Casimir bounds for spins 5/2 on a fan of 5 triangles

All 7 sites have spin s = 5/2. H = Σ J Sᵢ·Sⱼ over 11 bonds:
J = 1 on 1–2, 1–7, 2–3, 2–7, 3–4, 3–7, 4–5, 4–7, 5–6, 5–7, 6–7
Bound E₀, the lowest of its 279,936 energies, by splitting H into solvable pieces.

Bounds are rounded outwards (lower ones down, upper ones up). Gaps, the slack and its shares come from the printed numbers.

If H is a sum of pieces, E₀ is at least the sum of their lowest eigenvalues. S(A) sums the spins on the sites A, so S(A)² = Σ s(s+1) + 2Σ Sᵢ·Sⱼ. Two such spins of sizes a and b, coupled to c (written a ⊗ b → c), have S(A)·S(B) = [c(c+1) − a(a+1) − b(b+1)]/2. Images are under (1 6)(2 5)(3 4).

Minimizing each bond, E₀ ≥ −11×(5/2)×(5/2 + 1) = −96.25. That would need S₇·S(1…6) = −6×8.75 = −52.5, below its minimum −40.

A star is a site with some of its neighbours. A linear program shares the couplings among stars:
  0.5 S₇·S(1…6) ≥ −0.5×(5/2)×(15 + 1) = −20
  0.5 S₂·S(1,3,7) ≥ −0.5×(5/2)×(15/2 + 1) = −10.625; likewise S₅·S(4,6,7)
  0.5 S₃·S(2,4,7) ≥ −0.5×(5/2)×(15/2 + 1) = −10.625; likewise S₄·S(3,5,7)
  0.5 S₁·S(2,7) ≥ −0.5×(5/2)×(5 + 1) = −7.5; likewise S₆·S(5,7)
Pairs in several pieces get their full J: 2×0.5 = 1 on 1–2, 1–7, 2–3, 2–7, 3–4, 3–7 (and pairs equivalent by symmetry). So E₀ ≥ −20 − 2×10.625 − 2×10.625 − 2×7.5 = −77.5. No weights do better: ⟨Sᵢ·Sⱼ⟩ = −7.5 on 1–2, 1–7, 2–3, 3–4, 4–5, 5–6, 6–7; −6.25 on 2–7, 3–7, 4–7, 5–7 obeys all such inequalities at this energy. But it makes S(1,2,7)² = 26.25 + 2×(−2×7.5 − 6.25) = −16.25, below its minimum 0.75.

Adding triangles:
  0.5 S(1,2,7)² ≥ 0.5×(1/2)×(3/2) = 0.375; likewise S(5,6,7)²
  0.5 S(3,4,7)² ≥ 0.5×(1/2)×(3/2) = 0.375
  S₂·S₃ ≥ −(5/2)×(5/2 + 1) = −8.75; likewise S₄·S₅
Subtract the squares' s(s+1) terms, 4.5×8.75 = 39.375. So E₀ ≥ 2×0.375 + 0.375 − 2×8.75 − 39.375 = −55.75. Bicliques such as S(1,3)·S(2,7) gain nothing.

S(A)², S(B)² and S(A)·S(B) commute, so mixed pieces are solvable too, bonded or not:
  S₇·S(1…6) + (27/100) S(1…6)² is least at 5/2 ⊗ 4 → 3/2: (−25/2) + (27/100)×20 = −71/10
  −(27/100) S(1,2)·S(4,5,6) + (23/200) S(1,2)² + (23/200) S(4,5,6)² is least at 0 ⊗ 1/2 → 1/2: −(27/100)×0 + (23/200)×0 + (23/200)×(3/4) = 69/800 [2 images]
  −(27/100) S₁·S(3,4,5) + (23/200) S(3,4,5)² is least at 5/2 ⊗ 5/2 → 5: −(27/100)×(25/4) + (23/200)×(35/4) = −109/160 [2 images]
  −(1/2) S₃·S(1,5) + (27/200) S(1,5)² is least at 5/2 ⊗ 4 → 13/2: −(1/2)×10 + (27/200)×20 = −23/10 [2 images]
Pairs in several pieces get their full J: 27/50 + 2×23/100 = 1 on 1–2, 2–3, 3–4; 27/50 + 23/100 − 27/100 − 1/2 = 0 on 1–3, 2–4; 27/50 − 2×27/100 = 0 on 1–4, 1–6, 2–5; 27/50 + 27/100 − 3×27/100 = 0 on 1–5 (and pairs equivalent by symmetry). Subtract the squares' s(s+1) terms, 4×(35/4) = 35. So E₀ ≥ −71/10 + 2×69/800 − 2×109/160 − 2×23/10 − 35 = −4789/100.

Any state's mean energy bounds E₀ from above. A collinear state with 2, 4, 6 down frustrates 1–7, 3–7, 5–7 and gives −8×6.25 + 3×6.25 = −31.25. In a coupled state Sᵢ acts as gᵢS(A) (projection theorem), with g = 1 at first. Joining A to B adds the energy K times the product S(A)·S(B), where K = Σ J gᵢgⱼ over the bonds between them:
  Align S(1,3,5) to 15/2: g = 1/3.
  Align S(2,4,6) to 15/2: g = 1/3.
  S(1,3,5) with S(2,4,6), 15/2 ⊗ 15/2 → 4: product (20 − 63.75 − 63.75)/2 = −53.75, K = 5×1×(1/3)×(1/3) = 5/9, energy −1075/36; g scales by 1/2 and 1/2.
  S(1…6) with S₇, 4 ⊗ 5/2 → 3/2: product (3.75 − 20 − 8.75)/2 = −12.5, K = 6×1×(1/6) = 1, energy −12.5.
So E₀ ≤ −1075/36 − 12.5 = −1525/36, with S = 3/2.

method | certified E₀ | relative gap to −45.571
11 bonds | ≥ −96.250 | 111%
+ 75 stars | ≥ −77.500 | 70%
+ 5 triangles | ≥ −55.750 | 22%
+ 4 bicliques | ≥ −55.750 | 22%
7 pieces as above | ≥ −47.890 | 5.1%
best mixed pieces found (<0.1 s) | ≥ −47.644 | 4.5%
SDP, ⟨O†O⟩ ≥ 0 for O linear in the spins (12 moments, <0.1 s) | ≥ −53.899 | 18%
SDP, O quadratic (135 moments, <0.1 s) | ≥ −45.970 | 0.88%
collinear | ≤ −31.250 | 31%
coupled | ≤ −42.361 | 7.0%
matrix-product state (80 multiplets kept, S = 3/2, 1 s) | ≤ −45.571 | 0

Uncertified ⟨Sᵢ·Sⱼ⟩, averaged over images, in the matrix-product state (coupled state in brackets): −6.40 (−5.97) on 1–2, −5.11 (−2.08) on 1–7, −7.23 (−5.97) on 2–3, 1.07 (−2.08) on 2–7, −5.79 (−5.97) on 3–4, −2.21 (−2.08) on 3–7. The last split's slack, −45.571 + 47.89 = 2.319, divides among its pieces by how far their means in that state (from unrounded correlations) exceed their minima:
piece | mean | minimum | share with images
−0.27 S(1,2)·S(4,5,6) + 0.115 S(1,2)² + 0.115 S(4,5,6)² | 0.73 | 69/800 | 56%
−0.27 S₁·S(3,4,5) + 0.115 S(3,4,5)² | −0.42 | −109/160 | 23%
−0.5 S₃·S(1,5) + 0.135 S(1,5)² | −2.047 | −2.3 | 22%
S₇·S(1…6) + 0.27 S(1…6)² | −7.1 | −7.1 | 0%
Rounding makes the shares total 101%.